Ising model on the square bilayer, with J₁, J₁′, J₂′, W and h

The infinite square bilayer consists of the integer points (x, y, z) with z = 0 or 1, with metric R² = x² + y² + z². Each site has a spin σ = ±1, and H = Σ J σᵢσⱼ + Σ W σᵢσⱼσₖ − Σ h σᵢ, counting each pair once, with couplings labelled by symmetry class. W acts on every image of the right triangle (0,0,0), (1,0,0), (0,0,1) (4 per site).

class | R² | example | pairs per site
1 | 1 | (0,0,0) to (1,0,0), Δz = 0 | 2
1′ | 1 | (0,0,0) to (0,0,1), Δz = ±1 | 1/2
2′ | 2 | (0,0,0) to (1,1,0), Δz = 0 | 2

Bound the ground-state energy per site, E₀, for (J₁, J₁′, J₂′, W, h) = (3, −1, 1, 1, 9), (20, 6, 7, −1, 67) and (4, 1, −1, 1, 1).

With spatial averages M = ⟨σ⟩, C = ⟨σᵢσⱼ⟩ and T = ⟨σᵢσⱼσₖ⟩, the energy per site is E = 2J₁C₁ + (1/2)J₁′C₁′ + 2J₂′C₂′ + 4WT − hM. An inequality that holds in every state of a small cluster can be averaged over all the cluster's symmetry images. That makes it a linear constraint on these moments in any configuration, periodic or not. Below, a, b, c, … are the values on a cluster's sites, in order, and brackets give the classes of their pairs. Each step adds a constraint that the last optimum violates, and minimizes E again. The steps were picked from a wider search, with the final certificate known.

For (3, −1, 1, 1, 9), E = −9M + 6C₁ − (1/2)C₁′ + 2C₂′ + 4T. Term by term, E ≥ −43/2 at the moments (M, C₁, C₁′, C₂′, T) = (1, −1, 1, −1, −1).
On the pair a (0,0,0), b (1,0,0) [in class 1], L₁ = ⟨(1−a)(1−b)⟩ = 1 − 2M + C₁ ≥ 0. It was −2 at the last optimum; now linear programming gives E ≥ −25/2 at (0, −1, 1, −1, −1).
On the right triangle a (0,0,0), b (1,0,0), c (0,1,0) [ab, ac in class 1; bc in 2′], ⟨(a+b+c)²⟩ = 3 + 4C₁ + 2C₂′ ≥ 1, as the sum is odd, so L₂ = 1 + 2C₁ + C₂′ ≥ 0. It was −2; now E ≥ −11 at (1/2, 0, 1, −1, −1).
On (0,0,0), (1,1,0) [in class 2′], L₃ = ⟨(1−a)(1−b)⟩ = 1 − 2M + C₂′ ≥ 0. It was −1; now E ≥ −61/6 at (1/3, −1/3, 1, −1/3, −1).
On (0,0,0), (1,0,0), (0,0,1) [ac in class 1′; abc in T], ⟨(1−a)(1−b)(1+c) + (1+a)(1−b)(1−c)⟩ = 2 − 2M − 2C₁′ + 2T, so L₄ = 1 − M − C₁′ + T ≥ 0. It was −4/3; now E ≥ −19/2 at (1/3, −1/3, −1/3, −1/3, −1).
On the square a (0,0,0), b (1,0,0), c (0,1,0), d (1,1,0) [ab, ac, bd, cd in 1; ad, bc in 2′], ⟨(a+b+c+d−1)²⟩ = 5 − 8M + 8C₁ + 4C₂′ ≥ 1, so L₅ = 1 − 2M + 2C₁ + C₂′ ≥ 0. It was −2/3; now E ≥ −33/4 at (1/2, 0, −1/2, 0, −1).
On (0,0,0), (0,0,1) [in class 1′], L₆ = ⟨(1−a)(1−b)⟩ = 1 − 2M + C₁′ ≥ 0. It was −1/2; now E ≥ −49/6 at (1/3, −1/3, −1/3, 1/3, −1).
On the square a (0,0,0), b (1,0,0), c (0,0,1), d (1,0,1), add these lines, whose means follow the arrows:
  ab + cd → 2C₁
  abc + abd + acd + bcd → 4T
Over 2⁴ states the least sum is −2, so L₇ = 1 + C₁ + 2T ≥ 0. It was −4/3; now E ≥ −13/2 at (1/2, 0, 0, 0, −1/2).
The certificate is E + 13/2 = (3/4)L₁ + (3/2)L₄ + 2L₅ + L₆ + (5/4)L₇, in which no term is negative. From above, a search of periodic cells suggests σ = −1 only at (0,0,0), (1,1,1), with periods (2,0,0), (0,2,0) (8-site cell). Per cell 8 of 16, 2 of 4 and 8 of 16 pairs are antiparallel, which matches the optimum, so E₀ = −13/2.
Relative to the ordering energy (a uniformly random configuration’s energy minus this one’s), 13/2, the gap went 231%, 92%, 69%, 56%, 46%, 27%, 26%, 0, and dropping one constraint reopens it to 6.6% (L₁), 7.7% (L₄), 10% (L₅) or 26% (L₇). Dropping just L₆ costs nothing. For general couplings the multipliers are (12J₁ − J₁′ − 28J₂′ − 12W + h)/8 on L₁, (4J₂′ + 4W + h − 4J₁ − J₁′)/4 on L₄, 2J₂′ on L₅, (J₁′ + 4J₂′ + 4W + h − 4J₁)/4 on L₆ and (4J₁ + J₁′ − 4J₂′ + 12W − h)/8 on L₇. Varying h alone, the proof holds for 5 ≤ h ≤ 19. Below 5 the structure is beaten by σ = −1 only where x + y ≡ 0 mod 2 (4-site cell), with moments (0, −1, 1, 1, 0).

For (20, 6, 7, −1, 67), E = −67M + 40C₁ + 3C₁′ + 14C₂′ − 4T. With L₁ to L₇, E ≥ −75/2 at (1/2, 0, 0, 0, 1).
On (0,0,0), (1,0,0), (0,0,1) [ab in class 1; abc in T], ⟨(1−a)(1−b)(1−c) + (1+a)(1+b)(1−c)⟩ = 2 − 2M + 2C₁ − 2T, so L₈ = 1 − M + C₁ − T ≥ 0. It was −1/2; now E ≥ −71/2 at (1/2, 0, 0, 0, 1/2).
On the tetrahedron a (0,0,0), b (1,0,0), c (0,1,0), d (0,0,1), add:
  −(a + b + c + d) → −4M
  ab + ac → 2C₁
  ad → C₁′
  bc → C₂′
  −(abd + acd) → −2T
Over 2⁴ states the least sum is −2, so L₉ = 2 − 4M + 2C₁ + C₁′ + C₂′ − 2T ≥ 0. It was −1; now E ≥ −67/2 at (1/2, 0, 0, 0, 0).
The certificate is E + 67/2 = (33/2)L₁ + (9/4)L₃ + (39/4)L₅ + L₆ + 2L₉. Take σ = −1 only at (0,0,0), (0,1,1), with periods (2,0,0), (0,2,0) (8-site cell). Per cell 8 of 16, 2 of 4 and 8 of 16 pairs are antiparallel, which matches the optimum, so E₀ = −67/2.
Relative to the ordering energy, 67/2, the gap went 12%, 6.0%, 0, and dropping one constraint reopens it to 28% (L₁), 4.5% (L₃), 19% (L₅), 3.0% (L₆) or 6.0% (L₉). As T = (1/2)L₅ + (1/2)L₆ − (1/2)L₉, any configuration within ε of E₀ has −(1/4)ε ≤ T ≤ (1/2)ε.

For (4, 1, −1, 1, 1), E = −M + 8C₁ + (1/2)C₁′ − 2C₂′ + 4T. With L₁ to L₉, E ≥ −21/2 at (0, −1, −1, 1, 0).
The certificate is E + 21/2 = (1/2)L₁ + 2L₇ + (11/2)(1 + C₁) + (1/2)(1 + C₁′) + 2(1 − C₂′). Take σ = −1 only where x + y + z ≡ 0 mod 2 (4-site cell). Per cell 8 of 8, 2 of 2 and 0 of 8 pairs are antiparallel, which matches the optimum, so E₀ = −21/2.
Relative to the ordering energy, 21/2, dropping one constraint reopens the gap to 38% (L₇). Dropping just L₁ costs nothing. The simpler choice of σ = −1 everywhere has moments (−1, 1, 1, 1, −1), so the certificate's nonzero terms are L₁ = 4, 1 + C₁ = 2 and 1 + C₁′ = 2, and it lies (1/2)·4 + (11/2)·2 + (1/2)·2 = 14 above the lower bound.

The searches whose results were kept took 0.7 s.